The monomer–dimer gas on a three-dimensional net with coordination 5

The infinite net has sites A and B in each cell (r₁,r₂,r₃). The bonds are A–B, A–B(1,0,0), A–B(0,−1,0), A–B(0,0,−1), A–B(1,−1,0) and their translates, where a bare letter means cell 0. Dimers cover bonds, no two sharing a site, with activity z = 1. Bound the pressure p = lim (ln Z)/N per site.

Bounds are rounded outwards (lower ones down, upper ones up). Gaps and percentages come from the printed numbers.

By Heilmann–Lieb the matching polynomial's roots are real, with squares x ≤ 4(5 − 1) = 16. So p is the mean of g(x) = ½ ln(1 + x), whose derivatives alternate in sign. By Godsil, ⟨xᵏ⟩ counts closed walks of length 2k on the tree of self-avoiding paths.

From any site, the paths of 1, 2, … steps number 5, 20, 80, 312, 1224, and the closed walks of 2, 4, … steps 5, 5² + 5×4 = 45, 5³ + 2×5×20 + 5×4² + 80 = 485, then 5717 and 71125.
With two rings of 4 bonds per cell, the mean first departs from that on the tree of all non-reversing paths at k = 4: 5725 − 8×2/2 = 5717.

For k = 0, 1, …, the moments mₖ = ⟨xᵏ⟩ begin 1, 5, 45, 485, 5717, 71125, 917433, 12144725. The means of (16 − x)xᵏ begin 11, 35, 235, 2043, 20347, 220567.

A Gauss, Radau or Lobatto rule replaces the spectrum by a few weighted nodes with the same moments up to order K, fixing none, one or both ends of x's range as nodes. The others are the roots of a polynomial that is orthogonal under the weight which vanishes at those ends. The rule integrates a Hermite interpolant of g, whose remainder has one sign, so rules with a node at 0 give lower bounds and the others upper bounds.
K = 1: Lobatto gives (11/16) g(0) + (5/16) g(16), so p ≥ 0.442.
   Gauss gives g(5), so p ≤ 0.896.
K = 2: Radau gives (4/9) g(0) + (5/9) g(9), so p ≥ 0.639.
   Radau gives (121/141) g(35/11) + (20/141) g(16) ≈ 0.614 + 0.201, so p ≤ 0.815.
K = 3: Lobatto gives (17/47) g(0) + (343/611) g(47/7) + (1/13) g(16) ≈ 0 + 0.573 + 0.109, so p ≥ 0.682.
   Gauss, from the roots of x² − 13x + 20, gives 0.6590 g((13 − √89)/2) + 0.3410 g((13 + √89)/2) ≈ 0.337 + 0.427, so p ≤ 0.764.
K = 4: Radau, from the roots of 10x² − 169x + 551, gives (156/551) g(0) + 0.4894 g(4.412) + 0.2275 g(12.49) ≈ 0 + 0.413 + 0.296, so p ≥ 0.709.
   Radau, from the roots of 170x² − 1781x + 2035, gives 0.5700 g(1.305) + 0.3843 g(9.171) + 0.04572 g(16) ≈ 0.238 + 0.446 + 0.065, so p ≤ 0.749.
K = 5: Lobatto, from the roots of 2035x² − 29005x + 75962, gives 0.2457 g(0) + 0.44886 g(3.458) + 0.27646 g(10.80) + 0.028963 g(16) ≈ 0 + 0.335 + 0.341 + 0.041, so p ≥ 0.717.
   Gauss, from the roots of 65x³ − 1355x² + 6916x − 5130, gives 0.47244 g(0.8905) + 0.36733 g(6.672) + 0.16023 g(13.28) ≈ 0.1504 + 0.3742 + 0.2130, so p ≤ 0.738.
K = 6: Radau, from the roots of 1710x³ − 42260x² + 293705x − 499339, gives 0.2066 g(0) + 0.3915 g(2.522) + 0.2835 g(8.390) + 0.1184 g(13.80) ≈ 0 + 0.246 + 0.317 + 0.160, so p ≥ 0.723.
   Radau, from the roots of 24886x³ − 451324x² + 1941197x − 1156623, gives 0.4220 g(0.7077) + 0.3535 g(5.510) + 0.2055 g(11.92) + 0.01899 g(16) ≈ 0.113 + 0.331 + 0.263 + 0.027, so p ≤ 0.734.

Gaps are relative to the last row's midpoint, p ≈ 0.729, and some odd K are skipped.
K | p ≥ | p ≤ | gap/p
6 | 0.723 | 0.734 | 1.5%
7 | 0.7255 | 0.7311 | 0.77%
8 | 0.7270 | 0.7301 | 0.43%
10 | 0.72806 | 0.72897 | 0.12%
12 | 0.72836 | 0.72865 | 0.040%
These rules and 12 exact moments took 1 s. The Mayer series begins 5/2 − 45/4 + 485/6 − 5717/8 ≈ −642.5, with growing terms. Over a range of z, K = 8 gives:
z | p ≥ | p ≤
1/4 | 0.344479 | 0.344517
1/2 | 0.51653 | 0.51700
1 | 0.7270 | 0.7301
2 | 0.968 | 0.980
4 | 1.230 | 1.261
10 | 1.595 | 1.670

The covered share of the sites is ρ = ⟨zx/(1 + zx)⟩. Its derivatives in x alternate too, and the rules without the top node are Padé approximants. These are the first few.
ρ ≤ 5z/(1 + 5z) ≤ 0.8334
ρ ≥ 5z/(1 + 9z) = 0.5000
ρ ≤ (5z + 20z²)/(1 + 13z + 20z²) ≤ 0.7353
ρ ≥ (50z + 395z²)/(10 + 169z + 551z²) ≥ 0.6095
ρ ≤ (325z + 3850z² + 5130z³)/(65 + 1355z + 6916z² + 5130z³) ≤ 0.6910
K = 12 gives 0.6617 ≤ ρ ≤ 0.6637. The Bethe approximation, which ignores rings, gives p ≈ 0.72784, and that lies 0.071% of p below the lower bound. As z → ∞, the upper rule for ½⟨ln x⟩ puts the entropy of close-packed dimers at most 0.4445 per site, where the Brègman–Kahn–Lovász bound ln(5!)/10 is 0.4788.